A three-state model of the dipole moment μ_z of cis-nitrous acid, bounded by hand

cis-Nitrous acid, HONO, is a chain H–O–N–O′ with dihedral angle τ (0° is cis), with z pointing from O to N and H in the yz plane on the +y side. It has O–H = 0.99 Å, O–N = 1.37 Å, O′–N = 1.18 Å, ∠HON = 106°, ∠O′NO = 114° and τ = 0°. Take the Coulomb Hamiltonian Ĥ of 18 electrons (6 more are frozen) in 11 orbitals: 4a′² 5a′² 6a′² 7a′² 8a′² 1a″² 9a′² 2a″² 10a′² of Hartree–Fock (RHF) in cc-pVDZ, and the lowest 2 of the 4 virtual combinations closest to the STO-3G space. A is the dipole moment μ_z, Σqz over all charges q, about the centre of nuclear charge (in D).

Keep only the RHF determinant Φ and the normalized parts 1a″² → 3a″² of ĤΦ and 2a″ → 3a″ of AΦ. In that order, rounding defines a finite model. With rows separated by semicolons, the energy above Φ's, in 0.01 Eh, is
H = [0, 13, 0; 13, 102, 1; 0, 1, 45],
and A = −1.101 + 0.1B, with
B = [0, 0, 28; 0, −35, 0; 28, 0, −37].
Enclose ⟨B⟩ in the lowest eigenvector ψ of H, whose eigenvalue is E₀. Bounds are rounded outwards.

The bounds on s² and 2sΔ, and the second proof's energy U, are rounded up before they are used. Widths and the percentage come from the printed numbers.

Without its first row and column, H has Gershgorin discs that start at 102 − 1 = 101 and 45 − 1 = 44. By interlacing, its second eigenvalue is at least β = 44. The discs of B give −65 ≤ B ≤ 28. A trial vector with mean energy U and variance σ² is within an angle of ψ whose sine s obeys s² ≤ σ²/(σ² + (β − U)²). If B has mean b and variance Δ² in it, splitting ψ along and across it gives b − 2sΔ − s²(b + 65) ≤ ⟨B⟩ ≤ b + 2sΔ + s²(28 − b).

Φ itself has U = b = 0, σ² = 13² = 169 and Δ² = 28² = 784. So s² ≤ 169/(169 + 44²) ≈ 0.0803, 2sΔ ≤ 15.9, and ⟨B⟩ lies in [−22, 19].

First-order perturbation theory gives (1, −13/102, 0/45), and 20 times that rounds to v = (20, −3, 0). Then v·v = 409, Hv = (−39, −46, −3) and Bv = (0, 105, 560), so U = −642/409 ≈ −1.56968, σ² = 3646/409 − U² ≈ 6.4505, b = −315/409 ≈ −0.770 and Δ² = 324625/409 − b² ≈ 793.1. So s² ≤ 6.4505/(6.4505 + 45.57²) ≈ 0.00310, 2sΔ ≤ 3.14, and ⟨B⟩ lies in [−4.2, 2.5].

Correcting each entry but the first by its residual over H_ii − U gives (20, −3 + 50.7/103.6, 3/46.6), and 5 times that rounds to v = (100, −13, 0). Then v·v = 10169, Hv = (−169, −26, −13) and Bv = (0, 455, 2800), so U = −16562/10169 ≈ −1.628675, σ² = 29406/10169 − U² ≈ 0.23915, b = −5915/10169 ≈ −0.582 and Δ² = 8047025/10169 − b² ≈ 791.0. So s² ≤ 0.23915/(0.23915 + 45.629²) ≈ 0.000115, 2sΔ ≤ 0.604, and ⟨B⟩ lies in [−1.2, 0.1].

Correcting each entry but the first by its residual over H_ii − U gives (100, −13 + 47.2/103.6, 13/46.6), and 5 times that rounds to v = (500, −63, 1). Then v·v = 253970, Hv = (−819, 75, −18) and Bv = (28, 2205, 13963), so U = −414243/253970 ≈ −1.63107060, σ² = 676710/253970 − U² ≈ 0.0041360, b = −110952/253970 ≈ −0.437 and Δ² = 199828178/253970 − b² ≈ 786.6. So s² ≤ 0.0041360/(0.0041360 + 45.631²) ≈ 1.99×10⁻⁶, 2sΔ ≤ 0.0792, and ⟨B⟩ lies in [−0.52, −0.35].

A second proof needs no gap. If H + λB − L is positive, its mean in ψ gives λ⟨B⟩ ≥ L − E₀ ≥ L − U, with U = −1.63107 from the last v. Each L is just under the lowest eigenvalue of H + λB, found numerically, at the best of 12 round λ of each sign. For λ = 0.002 and L = −1.63198 that matrix is [1.63198, 13, 0.056; 13, 103.56198, 1; 0.056, 1, 46.55798]. Eliminating from the last row up, exactly but shown rounded, leaves [1.631913, 12.998797; 12.998797, 103.540501], and finally 1.631913 − 12.998797²/103.540501 ≈ 3×10⁻⁶. All pivots are positive, so ⟨B⟩ ≥ (−1.63198 + 1.63107)/0.002 = −0.455.

For λ = −0.002 and L = −1.63041 that matrix is [1.63041, 13, −0.056; 13, 103.70041, 1; −0.056, 1, 46.70441]. Eliminating from the last row up, exactly but shown rounded, leaves [1.630343, 13.001199; 13.001199, 103.678999], and finally 1.630343 − 13.001199²/103.678999 ≈ 1×10⁻⁵. All pivots are positive, so ⟨B⟩ ≤ (−1.63041 + 1.63107)/(−0.002) = −0.33.

The second proof's interval is 1.4 times narrower than the first proof's best. Together they put ⟨B⟩ in [−0.455, −0.35], and this model's ⟨A⟩ in [−1.1465, −1.136] D. Diagonalization (uncertified) gives E₀ = −1.63112, a second eigenvalue of 45.0 against β = 44, and ⟨B⟩ = −0.394, of whose size the width is 27%. With all ¹A′ states of these orbitals, ⟨A⟩ would be −0.99; the bounds cover neither the truncation nor the rounding.